Is there a gap in a chain that penalizes one entangled pair state?

Each site of an infinite chain has the states |0⟩, |1⟩, |2⟩, and H = Σhᵢ, where hᵢ acts on 2 consecutive sites as P₁, the projector on
P₁: 2|02⟩ + 2|11⟩ + |20⟩
Bound Δ, the infimum of the positive spectrum over all finite defects and domain walls between zero-energy states.

All bounds are rounded outwards (lower ones down, upper ones up). The percentage width comes from the printed bounds, as does the percentage after “at least”, which is rounded down.

The moves conserve the count N(1) + 2N(2). Up to period 3, the repeating patterns on which no term acts are 0, 2, 01, 12, 001 and 122.

Upper bounds. H maps a finite defect in such patterns only to other shapes and positions of it, and any positive level among these is at least Δ (z is the Bloch phase per step, tried at ±1). A search of hundreds of defects for low levels gave these examples:
- …000 2 000… and …000 11 000… form a closed class, which travels in steps of 1. On it 9H = [[5+2z+2z⁻¹,4+2z⁻¹], [4+2z,4]]. At z = −1 there is 1 zero mode, and the next level is 5/9.
- …0101 1 1010…, …1010 2 0101…, …1010 02 1010… and …0101 20 0101… form a closed class, which travels in steps of 2. On it 9H = [[8,2+4z⁻¹,4,2], [2+4z,5,2,2z], [4,2,4,0], [2,2z⁻¹,0,1]]. At z = 1 there are 2 zero modes, and the next level is 1/3.
- …0101 12 0101… reaches more than 1000 shapes. Keeping 3, 10, 40, 200, 1000 of them, always adding the narrowest neighbour (widths up to 3, 4, 7, 27, 127), and minimizing ⟨H²⟩/⟨H⟩, which ignores zero modes, gives Δ ≤ 1.01, 0.470, 0.340, 0.326, 0.326, the last at z = 1.

On 3 sites, h₁+h₂ splits the strings on which it acts into connected classes:
002 011 020 110 200 (and 1 more with this spectrum): [[4,4,2,0,0], [4,4,2,0,0], [2,2,5,4,2], [0,0,4,4,2], [0,0,2,2,1]]/9, eigenvalues 0 (×3), 7/9, 11/9
021 102 111 120 201: [[4,0,4,0,2], [0,4,4,2,0], [4,4,8,2,2], [0,2,2,1,0], [2,0,2,0,1]]/9, eigenvalues 0 (×3), 5/9, 13/9

A short certificate, checked exactly, is M = {h₁,h₂} + (4/9)h₁ + (4/9)h₂ ≥ 0, with h² = h. The anticommutators have total weight 1 at distance 1, as in H², and farther terms commute and have products ≥ 0. So the translates of M add up to at most H² − (1/9)H, and Δ ≥ 1/9. On each class of connected states on which a term acts, M is
002 011 020 110 200 (and 1 more with this spectrum): [[16,16,16,8,4], [16,16,16,8,4], [16,16,28,20,10], [8,8,20,16,8], [4,4,10,8,4]]/81, eigenvalues 0 (×3), 14/81, 22/27
021 102 111 120 201: [[16,16,32,8,8], [16,16,32,8,8], [32,32,64,16,16], [8,8,16,4,4], [8,8,16,4,4]]/81, eigenvalues 0 (×4), 104/81

Lower bounds. Let εₘ be the least nonzero level of m consecutive terms with open ends. Terms more than 1 apart commute, so their products are ≥ 0, and ‖h‖ ≤ 1. Squaring the block and adding its translates, as Knabe did, then gives Δ ≥ (mεₘ − 1)/(m − 1). Gosset and Mozgunov's weights j(m + 1 − j) on the terms give (28/27)(ε₆ − 3/28) at m = 6. More flexibly, a semidefinite program makes Σᵢⱼhᵢhⱼ/(m − |i − j|) − γΣhᵢ/m + Y⊗1 − 1⊗Y ≥ 0 on the block, where Y acts on the excited states of m − 1 terms, within each class of strings that they connect. Over all translates Y cancels and only distant products are missing, so H² ≥ γH and Δ ≥ γ.
m | largest matrix | εₘ ≥ | in the class of | Knabe | Gosset–Mozgunov | unknowns in Y | γ | seconds
2 | 5 | 5/9 | 021 | 1/9 | 1/9 | 1 | 0.111 | 0.01
3 | 15 | 0.4535 | 0022 | 0.180 | 0.213 | 9 | 0.271 | 0.03
4 | 29 | 0.3971 | 00221 | 0.196 | 0.234 | 72 | 0.284 | 0.1
5 | 87 | 0.3672 | 000222 | 0.209 | 0.245 | 579 | 0.286 | 0.5
6 | 181 | 0.3474 | 0002221 | 0.216 | 0.249 | 4681 | 0.288 | 29

What mattered at m = 5. Each version of that inequality is limited by a worst block state (uncertified), whose products at distance 0, 1, … add up to about the best γ, in units of its energy. With Y = 0 it has 10, 25, 30, 25, 10% of its energy on successive terms, whereas Y forces equal shares.
version | products by distance | γ
Y = 0 | 1.000, −0.806, 0.022, 0.0001, ≈0 | 0.215
no products beyond distance 1 | 1.000, −0.767 | 0.232
full | 1.000, −0.731, 0.018, 0.0001, 0.0001 | 0.286

So 0.288 ≤ Δ ≤ 0.326, a width of 12% of the upper bound. The level ε₆ exceeds Δ by at least 6.5%.